Keeping one direction of a positive remainder for a sum of exponentials

(a) A particle in three dimensions has H = −∇² + V with V = −20e^(−r) − e^(−3r) (ħ²/2m = 1). E₀ is its lowest energy. Compare V with a solvable potential, then improve that bound by the Cauchy–Schwarz inequality.
(b) As in (a), with V = −60e^(−r) − e^(−3r).

Bounds are rounded outwards (lower ones down, upper ones up). Percentages come from the rounded numbers as printed.

(a) The ground state has no node, so work among s states. On u = rψ, with u(0) = 0, H acts as −u″ + Vu. Put z = 1 − e^(−r) ∈ (0, 1), so that z′ = 1 − z and V = −21 + 23z − 3z² + z³.

With the Hulthén potential V₀ = −3/z, H₀ has levels eₙ = −(3 + (n + 1)²)²/(2n + 2)² while (n + 1)² < 3, and a continuum from −3. It has φ = z e^(−r) at energy e₀ = −4 and a gap Δ = 1 above it. The remainder P = V − V₀ + 29/6 is nonnegative,
  z(V − V₀ + 29/6) = 3 − 97z/6 + 23z² − 3z³ + z⁴ = (z − 3/8)²[(z − 9/8)² + 637/32] + 93/4096 + 11z/384 ≥ 0
and dropping it gives E₀ ≥ −4 − 29/6 = −53/6.

Keep instead P ≥ |Pφ⟩⟨Pφ|/⟨P⟩ and H₀ ≥ e₀ + Δ(1 − |φ⟩⟨φ|). Their sum exceeds e₀ by at least the lower eigenvalue δ of a 2 × 2 matrix on the span of φ and Pφ, with trace Δ + ⟨P²⟩/⟨P⟩ and determinant Δ⟨P⟩. Averaging over the normalized φ², ⟨zⁿ⁺¹⟩/⟨zⁿ⟩ = (n + 3)/(n + 5), so ⟨1/z²⟩ = 6, ⟨1/z⟩ = 2, ⟨z⟩ = 3/5, ⟨z²⟩ = 2/5, ⟨z³⟩ = 2/7, ⟨z⁴⟩ = 3/14, ⟨z⁵⟩ = 1/6 and ⟨z⁶⟩ = 2/15. Then
  ⟨P⟩ = ⟨3/z − 97/6 + 23z − 3z² + z³⟩ = 6 − 97/6 + 69/5 − 6/5 + 2/7 = 571/210
  ⟨P²⟩ = ⟨9/z² − 97/z + 14377/36 − 2285z/3 + 632z² − 511z³/3 + 55z⁴ − 6z⁵ + z⁶⟩ = 54 − 194 + 14377/36 − 457 + 1264/5 − 146/3 + 165/14 − 1 + 2/15 = 21941/1260
  trace = 1 + (21941/1260)/(571/210) = 25367/3426 and determinant = 571/210
so E₀ ≥ −53/6 + δ = −53/6 + 25367/6852 − √((25367/6852)² − 571/210) > −8.45. From above, φ itself gives E₀ ≤ −53/6 + 571/210 = −214/35 < −6.11.

Take u = (1 + 4z)φ with φ = z e^(−2r), so that u′/φ = 1/z + 5 − 16z. Averaging over the normalized φ², ⟨zⁿ⁺¹⟩/⟨zⁿ⟩ = (n + 3)/(n + 7), so ⟨1/z²⟩ = 15, ⟨1/z⟩ = 3, ⟨z⟩ = 3/7, ⟨z²⟩ = 3/14, ⟨z³⟩ = 5/42, ⟨z⁴⟩ = 1/14 and ⟨z⁵⟩ = 1/22. Then
  norm = ⟨1 + 8z + 16z²⟩ = 1 + 24/7 + 24/7 = 55/7
  kinetic = ⟨1/z² + 10/z − 7 − 160z + 256z²⟩ = 15 + 30 − 7 − 480/7 + 384/7 = 170/7
  potential = ⟨−21 − 145z − 155z² + 345z³ − 40z⁴ + 16z⁵⟩ = −21 − 435/7 − 465/14 + 575/14 − 20/7 + 8/11 = −5961/77
and E₀ ≤ (170/7 − 5961/77)/(55/7) = −4091/605 < −6.76.

So −8.45 ≤ E₀ ≤ −6.76, a gap of 25% of the binding energy. Numerically (uncertified) E₀ ≈ −6.785. On the same scale the lower bounds −8.84 and −8.45 miss it by 30% and 25%, and the upper bounds −6.11 and −6.76 by 9.9% and 0.37%. The projection recovers 19% of what dropping P lost. Temple's inequality can't use this φ and this gap, because ⟨P⟩ ≥ Δ.

(b) Put z = 1 − e^(−r) ∈ (0, 1), so that z′ = 1 − z and V = −61 + 63z − 3z² + z³.

With the Hulthén potential V₀ = −4/z, H₀ has levels eₙ = −(4 + (n + 1)²)²/(2n + 2)² while (n + 1)² < 4, and a continuum from −4. It has φ = z e^(−3r/2) at energy e₀ = −25/4 and a gap Δ = 9/4 above it. The remainder P = V − V₀ + 30 is nonnegative,
  z(V − V₀ + 30) = 4 − 31z + 63z² − 3z³ + z⁴ = (z − 1/4)²[(z − 5/4)² + 481/8] + 37/256 ≥ 0
and dropping it gives E₀ ≥ −25/4 − 30 = −145/4.

Averaging over the normalized φ², ⟨zⁿ⁺¹⟩/⟨zⁿ⟩ = (n + 3)/(n + 6), so ⟨1/z²⟩ = 10, ⟨1/z⟩ = 5/2, ⟨z⟩ = 1/2, ⟨z²⟩ = 2/7, ⟨z³⟩ = 5/28, ⟨z⁴⟩ = 5/42, ⟨z⁵⟩ = 1/12 and ⟨z⁶⟩ = 2/33. Then
  ⟨P⟩ = ⟨4/z − 31 + 63z − 3z² + z³⟩ = 10 − 31 + 63/2 − 6/7 + 5/28 = 275/28
  ⟨P²⟩ = ⟨16/z² − 248/z + 1465 − 3930z + 4163z² − 440z³ + 135z⁴ − 6z⁵ + z⁶⟩ = 160 − 620 + 1465 − 1965 + 8326/7 − 550/7 + 225/14 − 1/2 + 2/33 = 38459/231
  trace = 9/4 + (38459/231)/(275/28) = 697019/36300 and determinant = 2475/112
so E₀ ≥ −145/4 + δ = −145/4 + 697019/72600 − √((697019/72600)² − 2475/112) > −35.03. From above, φ itself gives E₀ ≤ −145/4 + 275/28 = −185/7 < −26.42.

Take u = (1 + 7z)φ with φ = z e^(−4r), so that u′/φ = 1/z + 9 − 42z. Averaging over the normalized φ², ⟨zⁿ⁺¹⟩/⟨zⁿ⟩ = (n + 3)/(n + 11), so ⟨1/z²⟩ = 45, ⟨1/z⟩ = 5, ⟨z⟩ = 3/11, ⟨z²⟩ = 1/11, ⟨z³⟩ = 5/143, ⟨z⁴⟩ = 15/1001 and ⟨z⁵⟩ = 1/143. Then
  norm = ⟨1 + 14z + 49z²⟩ = 1 + 42/11 + 49/11 = 102/11
  kinetic = ⟨1/z² + 18/z − 3 − 756z + 1764z²⟩ = 45 + 90 − 3 − 2268/11 + 1764/11 = 948/11
  potential = ⟨−61 − 791z − 2110z² + 3046z³ − 133z⁴ + 49z⁵⟩ = −61 − 2373/11 − 2110/11 + 15230/143 − 285/143 + 49/143 = −4728/13
and E₀ ≤ (948/11 − 4728/13)/(102/11) = −6614/221 < −29.92.

So −35.03 ≤ E₀ ≤ −29.92, a gap of 17% of the binding energy. Numerically (uncertified) E₀ ≈ −30.056. On the same scale the lower bounds −36.25 and −35.03 miss it by 21% and 17%, and the upper bounds −26.42 and −29.92 by 12% and 0.45%. The projection recovers 20% of what dropping P lost. Temple's inequality can't use this φ and this gap, because ⟨P⟩ ≥ Δ.